Envelope bounds from Coulomb and oscillator tangents

(a) A particle in three dimensions has H = −∇² + V with V = r²/2 + 2 ln(r² + 2) − 1/(2√(r² + 4)) (ħ²/2m = 1). E(n, ℓ) is the level with n radial nodes and angular momentum ℓ. Enclose E(0, 0), E(0, 1) and E(0, 4).
(b) As in (a), with V = 4r² + 2 ln(r² + 2) − 1/(2√(r² + 4)).
(c) As in (a), with V = 8r² + 2 ln(r² + 2) − 1/(2√(r² + 4)).

Bounds are rounded outwards (lower ones down, upper ones up). Percentage gaps come from the rounded numbers as printed.

(a) Here V′ = r + 4r/(r² + 2) + r/(2(r² + 4)^(3/2)), and
  (r²V′)′ = 3r² + 6r²/(r² + 4)^(5/2) + 4r²(r² + 6)/(r² + 2)² ≥ 0
  (V′/r)′ = −3r/(2(r² + 4)^(5/2)) − 8r/(r² + 2)² ≤ 0
So V is convex in −1/r and concave in r². It lies above each tangent A − Z/r, with levels A − Z²/(2n + 2ℓ + 2)², and below each tangent B + ω²r², with levels B + ω(4n + 2ℓ + 3).

E(0, 0). The best Coulomb contact solves r³V′ = 2, near r = 0.953. At r = 1, Z = r²V′ = 7/3 + √5/50 and A = V + rV′ = 17/6 − 2√5/25 + 2 ln 3, so E ≥ 17/6 − 2√5/25 + 2 ln 3 − (7/6 + √5/100)² > 3.43. For the oscillator r³V′ = 9/2 near 1.20. At r = 5/4, ω² = V′/(2r) = 121/114 + 16√89/7921 and B = V − rV′/2 = −50/57 − 203√89/7921 + 2 ln(57/16), so E ≤ −50/57 − 203√89/7921 + 2 ln(57/16) + 3√(121/114 + 16√89/7921) < 4.55.

E(0, 1). The best Coulomb contact solves r³V′ = 8, near r = 1.41. At r = 4/3, Z = r²V′ = 2240/459 + 4√13/169 and A = V + rV′ = 232/51 − 27√13/676 + 2 ln(34/9), so E ≥ 232/51 − 27√13/676 + 2 ln(34/9) − (560/459 + √13/169)² > 5.52. For the oscillator r³V′ = 25/2 near 1.60. At r = 3/2, ω² = V′/(2r) = 4193/4250 and B = V − rV′/2 = 2 ln(17/4) − 5503/4250, so E ≤ 2 ln(17/4) − 5503/4250 + 5√(4193/4250) < 6.57.

E(0, 4). The best Coulomb contact solves r³V′ = 50, near r = 2.39. At r = 7/3, Z = r²V′ = 35329/1809 + 343√85/14450 and A = V + rV′ = 4459/402 − 54√85/7225 + 2 ln(67/9), so E ≥ 4459/402 − 54√85/7225 + 2 ln(67/9) − (35329/18090 + 343√85/144500)² > 11.13. For the oscillator r³V′ = 121/2 near 2.52. At r = 5/2, ω² = V′/(2r) = 49/66 + 2√41/1681 and B = V − rV′/2 = −50/33 − 107√41/3362 + 2 ln(33/4), so E ≤ −50/33 − 107√41/3362 + 2 ln(33/4) + 11√(49/66 + 2√41/1681) < 12.03.

The bounds, and their gap as a share of the state's kinetic energy, are
level | lower | upper | numerical (uncertified) | kinetic energy (uncertified) | gap
E(0, 0) | 3.43 | 4.55 | 4.434 | 1.51 | 74%
E(0, 1) | 5.52 | 6.57 | 6.439 | 2.38 | 44%
E(0, 4) | 11.13 | 12.03 | 11.919 | 4.72 | 19%

(b) Here V′ = 8r + 4r/(r² + 2) + r/(2(r² + 4)^(3/2)), and
  (r²V′)′ = 24r² + 6r²/(r² + 4)^(5/2) + 4r²(r² + 6)/(r² + 2)² ≥ 0
  (V′/r)′ = −3r/(2(r² + 4)^(5/2)) − 8r/(r² + 2)² ≤ 0
So V is convex in −1/r and concave in r².

E(0, 0). The best Coulomb contact solves r³V′ = 2, near r = 0.674. At r = 2/3, Z = r²V′ = 848/297 + √10/200 and A = V + rV′ = 200/33 − 27√10/400 + 2 ln(22/9), so E ≥ 200/33 − 27√10/400 + 2 ln(22/9) − (424/297 + √10/400)² > 5.5. For the oscillator r³V′ = 9/2 near 0.829. At r = 3/4, ω² = V′/(2r) = 196/41 + 16√73/5329 and B = V − rV′/2 = −18/41 − 155√73/5329 + 2 ln(41/16), so E ≤ −18/41 − 155√73/5329 + 2 ln(41/16) + 3√(196/41 + 16√73/5329) < 7.8.

E(0, 1). The best Coulomb contact solves r³V′ = 8, near r = 0.960. At r = 1, Z = r²V′ = 28/3 + √5/50 and A = V + rV′ = 40/3 − 2√5/25 + 2 ln 3, so E ≥ 40/3 − 2√5/25 + 2 ln 3 − (7/3 + √5/200)² > 9.8. For the oscillator r³V′ = 25/2 near 1.08. At r = 1, ω² = V′/(2r) = 14/3 + √5/100 and B = V − rV′/2 = −2/3 − 11√5/100 + 2 ln 3, so E ≤ −2/3 − 11√5/100 + 2 ln 3 + 5√(14/3 + √5/100) < 12.2.

E(0, 4). The best Coulomb contact solves r³V′ = 50, near r = 1.54. At r = 3/2, Z = r²V′ = 128709/4250 and A = V + rV′ = 61603/2125 + 2 ln(17/4), so E ≥ 61603/2125 + 2 ln(17/4) − (128709/42500)² > 22.7. For the oscillator r³V′ = 121/2 near 1.61. At r = 5/3, ω² = V′/(2r) = 190/43 + 27√61/14884 and B = V − rV′/2 = −50/43 − 441√61/14884 + 2 ln(43/9), so E ≤ −50/43 − 441√61/14884 + 2 ln(43/9) + 11√(190/43 + 27√61/14884) < 24.9.

The bounds, and their gap as a share of the state's kinetic energy, are
level | lower | upper | numerical (uncertified) | kinetic energy (uncertified) | gap
E(0, 0) | 5.5 | 7.8 | 7.73 | 3.25 | 71%
E(0, 1) | 9.8 | 12.2 | 12.06 | 5.36 | 45%
E(0, 4) | 22.7 | 24.9 | 24.83 | 11.6 | 19%

(c) Here V′ = 16r + 4r/(r² + 2) + r/(2(r² + 4)^(3/2)), and
  (r²V′)′ = 48r² + 6r²/(r² + 4)^(5/2) + 4r²(r² + 6)/(r² + 2)² ≥ 0
  (V′/r)′ = −3r/(2(r² + 4)^(5/2)) − 8r/(r² + 2)² ≤ 0
So V is convex in −1/r and concave in r².

E(0, 0). The best Coulomb contact solves r³V′ = 2, near r = 0.579. At r = 3/5, Z = r²V′ = 28188/7375 + 27√109/23762 and A = V + rV′ = 13644/1475 − 250√109/11881 + 2 ln(59/25), so E ≥ 13644/1475 − 250√109/11881 + 2 ln(59/25) − (14094/7375 + 27√109/47524)² > 7.0. For the oscillator r³V′ = 9/2 near 0.711. At r = 2/3, ω² = V′/(2r) = 97/11 + 27√10/3200 and B = V − rV′/2 = −4/11 − 63√10/800 + 2 ln(22/9), so E ≤ −4/11 − 63√10/800 + 2 ln(22/9) + 3√(97/11 + 27√10/3200) < 10.1.

E(0, 1). The best Coulomb contact solves r³V′ = 8, near r = 0.822. At r = 4/5, Z = r²V′ = 36992/4125 + 4√29/841 and A = V + rV′ = 13472/825 − 125√29/3364 + 2 ln(66/25), so E ≥ 13472/825 − 125√29/3364 + 2 ln(66/25) − (9248/4125 + √29/841)² > 13.0. For the oscillator r³V′ = 25/2 near 0.920. At r = 7/8, ω² = V′/(2r) = 1544/177 + 128√305/93025 and B = V − rV′/2 = −98/177 − 1318√305/93025 + 2 ln(177/64), so E ≤ −98/177 − 1318√305/93025 + 2 ln(177/64) + 5√(1544/177 + 128√305/93025) < 16.1.

E(0, 4). The best Coulomb contact solves r³V′ = 50, near r = 1.31. At r = 4/3, Z = r²V′ = 18560/459 + 4√13/169 and A = V + rV′ = 2272/51 − 27√13/676 + 2 ln(34/9), so E ≥ 2272/51 − 27√13/676 + 2 ln(34/9) − (1856/459 + 2√13/845)² > 30.6. For the oscillator r³V′ = 121/2 near 1.37. At r = 4/3, ω² = V′/(2r) = 145/17 + 27√13/5408 and B = V − rV′/2 = −16/17 − 45√13/676 + 2 ln(34/9), so E ≤ −16/17 − 45√13/676 + 2 ln(34/9) + 11√(145/17 + 27√13/5408) < 33.7.

The bounds, and their gap as a share of the state's kinetic energy, are
level | lower | upper | numerical (uncertified) | kinetic energy (uncertified) | gap
E(0, 0) | 7.0 | 10.1 | 10.07 | 4.44 | 70%
E(0, 1) | 13.0 | 16.1 | 15.99 | 7.36 | 42%
E(0, 4) | 30.6 | 33.7 | 33.59 | 16.0 | 19%